Ising triangular-lattice fragment of five spins with a mode that stretches one bond and shortens another

With Pauli matrices X, Y, Z, and no cut-off on the quanta, whose energy is the unit,
H = h + a†a + gV(a + a†), g = 0.4,
h = 0.25(X₁ + X₂ + X₃ + X₄ + X₅) − 0.25(Z₁Z₂ + Z₂Z₃ + Z₃Z₄ + Z₃Z₅ + Z₄Z₅),
V = Z₃Z₄ − Z₃Z₅.
Enclose the lowest energy E.

Bounds are rounded outwards (lower ones down, upper ones up). Gaps come from the printed numbers.

h has the lowest level −1.648. With |A|² = A†A, dropping |a + gV|² leaves h − 0.16V² ≥ −1.813, where
V² = 2 − 2Z₄Z₅.
The bound ignores the commutators
C = [h, V] = −0.5i(Y₃Z₄ + Z₃Y₄ − Y₃Z₅ − Z₃Y₅),
D = [V, C] = −2X₃ − X₄ − X₅ + 2X₃Z₄Z₅,
C†C = 1 + 0.5(X₃X₄ + X₃X₅ − Y₄Y₅ − Z₄Z₅).

Eigenstates have ⟨[H, Va]⟩ = ⟨(C − V)a − gV²⟩ = 0. Adding cg times this and its adjoint turns the square into |a + g(1 − c)V − gcC|², and leaves h − g²[(1 + c²)V² − c(1 − c)D + c²C†C]. Its lowest level, a lower bound on E for any c, is at least −1.763 at c = 0.15, −1.756 at 0.2, −1.755 at 0.25, −1.757 at 0.3 and −1.777 at 0.4 (near the best of eleven values tried, 10 ms in all). For c = 0.25 the operator is
h − 0.17V² + 0.03D − 0.01C†C = −0.35 + 0.25(X₁ + X₂) + 0.19X₃ + 0.22(X₄ + X₅) − 0.25(Z₁Z₂ + Z₂Z₃ + Z₃Z₄ + Z₃Z₅) − 0.005(X₃X₄ + X₃X₅ − Y₄Y₅) + 0.095Z₄Z₅ + 0.06X₃Z₄Z₅.

The adiabatic bound works with the coordinate q = (a + a†)/2 instead. The zero-point energy of an oscillator of frequency κ gives a†a ≥ (1 − κ²)q² − (1 − κ)/2, and what is left can be minimized at each q. The lowest level of h + 0.8qV is concave in q, so it lies above its chords, and its slope is at most 1.6 in size. At q = 0, ±0.2, …, ±1 it is at least −1.649, −1.66, −1.701, −1.795, −1.967, −2.205. With κ = 0.6 the worst piece is −1.649 − 0.055q + 0.64q² − 0.2, at q ≈ 0.043, so E ≥ −1.851. A finer and wider grid gives −1.826 at κ = 0.65, and a coherent state at q = 0 gives E ≤ −1.648.

Ritz gives −1.695 with 1 quantum, −1.7083 with 2 and −1.711471 with 4. From below, E ≥ x if every 32×32 pivot Fₙ = h + n − x − (n + 1)g²VFₙ₊₁⁻¹V is positive, where a completed square shows Fₙ ≥ n/2 for large n. With that and Ritz at 15 quanta, E is in [−1.7115330, −1.7115329] (60 ms). Relative to the shift from h's level (≈ 0.0635) the gaps are 160% (square), 68% (commutator) and 180% (adiabatic).

uncertified means | h | V² | D | C†C
lowest level at c = 0 | −1.56 | 1.61 | 3.15 | 1.63
at c = 0.25 | −1.58 | 1.41 | 2.83 | 1.55
Ritz state, with ⟨a†a⟩ ≈ 0.060 | −1.57 | 1.14 | 2.15 | 1.47

As g varies, with the lower bounds on the left:
g | square | commutator (c) | adiabatic (κ) | E | coherent state
0.1 | −1.655 | −1.653 (0.25) | −1.659 (0.98) | [−1.651, −1.650] | −1.648
0.2 | −1.676 | −1.666 (0.25) | −1.689 (0.92) | [−1.659, −1.658] | −1.648
0.3 | −1.721 | −1.695 (0.25) | −1.739 (0.82) | [−1.677, −1.676] | −1.648
0.4 | −1.813 | −1.755 (0.25) | −1.826 (0.65) | [−1.712, −1.711] | −1.648
0.6 | −2.308 | −2.144 (0.2) | −2.402 (0.15) | [−2.029, −2.028] | −1.945
0.8 | −3.304 | −3.117 (0.1) | −3.504 (0.1) | [−3.037, −3.036] | −3.027